A waveguide of width 4 with two bulges

x | 0 | 3 | 9 | 13 | 14 | 17 | 18
ceiling | 4 | 3 | 1 | 3 | 3 | 3 | 0
floor | 0 | −2 | −3 | −4 | −5 | −4 | −4

Two hard walls run straight between these heights, and level beyond them. Bound the eigenvalues λₙ of −∇² below the continuum.

Bounds are rounded outwards (lower ones down, upper ones up), and all levels with the potential V are rounded down. Gaps and percentages come from the printed numbers, and those over 300% keep two significant digits.

The continuum's edge is π²/16 = 0.6168503. A cross-section of width w costs at least V = π²/w², so the lowest level of −f″ + Vf is a lower bound. Trial states f(x) times the local transverse ground state instead see W = V + (π²(a² + ab + b²)/3 + (a − b)²/4)/w², where a and b are the floor's and ceiling's slopes. So every level of −f″ + Wf is an upper bound (Born–Huang).

x | w | a, b | Ww²
0 to 3 | 4 to 5 | −2/3, −1/3 | 34π²/27 + 1/36 = 12.46
3 to 9 | 5 to 4 | −1/6, −1/3 | 115π²/108 + 1/144 = 10.52
9 to 13 | 4 to 7 | −1/4, 1/2 | 17π²/16 + 9/64 = 10.63
13 to 14 | 7 to 8 | −1, 0 | 4π²/3 + 1/4 = 13.41
14 to 17 | 8 to 7 | 1/3, 0 | 28π²/27 + 1/36 = 10.26
17 to 18 | 7 to 4 | 0, −3 | 4π² + 9/4 = 41.73

At the energy edge − κ², the solution that decays on the left starts with f′/f = κ. By Sturm, a level lies lower exactly if f has a node or ends with f′/f < −κ. In unit steps, integrate with each step's least V at κ = 0.6, and with its largest W at κ = 0.48. The integration carries unrounded values.

to x | w there | least V | f′/f | largest W | f′/f
1 | 13/3 | 0.526 | 0.546 | 0.779 | 0.581
2 | 14/3 | 0.453 | 0.483 | 0.663 | 0.545
3 | 5 | 0.395 | 0.421 | 0.572 | 0.475
4 | 29/6 | 0.395 | 0.394 | 0.450 | 0.367
5 | 14/3 | 0.422 | 0.401 | 0.483 | 0.340
6 | 9/2 | 0.453 | 0.425 | 0.519 | 0.352
7 | 13/3 | 0.487 | 0.458 | 0.560 | 0.387
8 | 25/6 | 0.526 | 0.496 | 0.606 | 0.435
9 | 4 | 0.568 | 0.537 | 0.657 | 0.488
10 | 19/4 | 0.437 | 0.470 | 0.664 | 0.513
11 | 11/2 | 0.326 | 0.368 | 0.471 | 0.397
12 | 25/4 | 0.253 | 0.266 | 0.351 | 0.258
13 | 7 | 0.201 | 0.165 | 0.272 | 0.110
14 | 8 | 0.154 | 0.050 | 0.274 | −0.007
15 | 23/3 | 0.154 | −0.054 | 0.175 | −0.237
16 | 22/3 | 0.168 | −0.154 | 0.191 | −0.598
17 | 7 | 0.184 | −0.272 | 0.209 | −2.158
18 | 4 | 0.201 | −0.454 | 2.608 | node

The first ends above −0.6 with no node, so no level is below 0.2568. The second has a node, so λ₁ ≤ 0.3865. These and finer steps give these levels, where with V only the first is a bound:

step | levels with V | with W
1 | 0.2628, 0.4720, 0.5214 | 0.3766, 0.5913
1/4 | 0.2785, 0.4950, 0.5420 | 0.3445, 0.5687
1/32 | 0.2840, 0.5019, 0.5495 | 0.3368, 0.5621

Cutting off a lead 1.5 widths down with a Robin wall of coefficient κ leaves a tail that costs at least its threshold minus κ². So λₙ is at least the smaller of that and the cut region's n-th level, which finite elements bound by Lehmann–Goerisch. The same functions, with tails that decay at the rate κ, give upper bounds. Binding is the edge minus the upper bound.

n | κ | lower | upper | binding/edge | gap/binding
1 | 0.5516 | 0.312408 | 0.312414 | 49.4% | 0.0020%
2 | 0.2621 | 0.548066 | 0.548100 | 11.1% | 0.049%
3 | 0.1308 | 0.599674 | 0.599721 | 2.78% | 0.27%

Neumann cuts at x = 0 and 18 leave level 4 at or above 0.7430, so exactly three levels lie below the edge. Of the binding energies of the first three, in steps of 1/32, V gives 109%, 167% and 390%, and W gives 92%, 80% and nothing.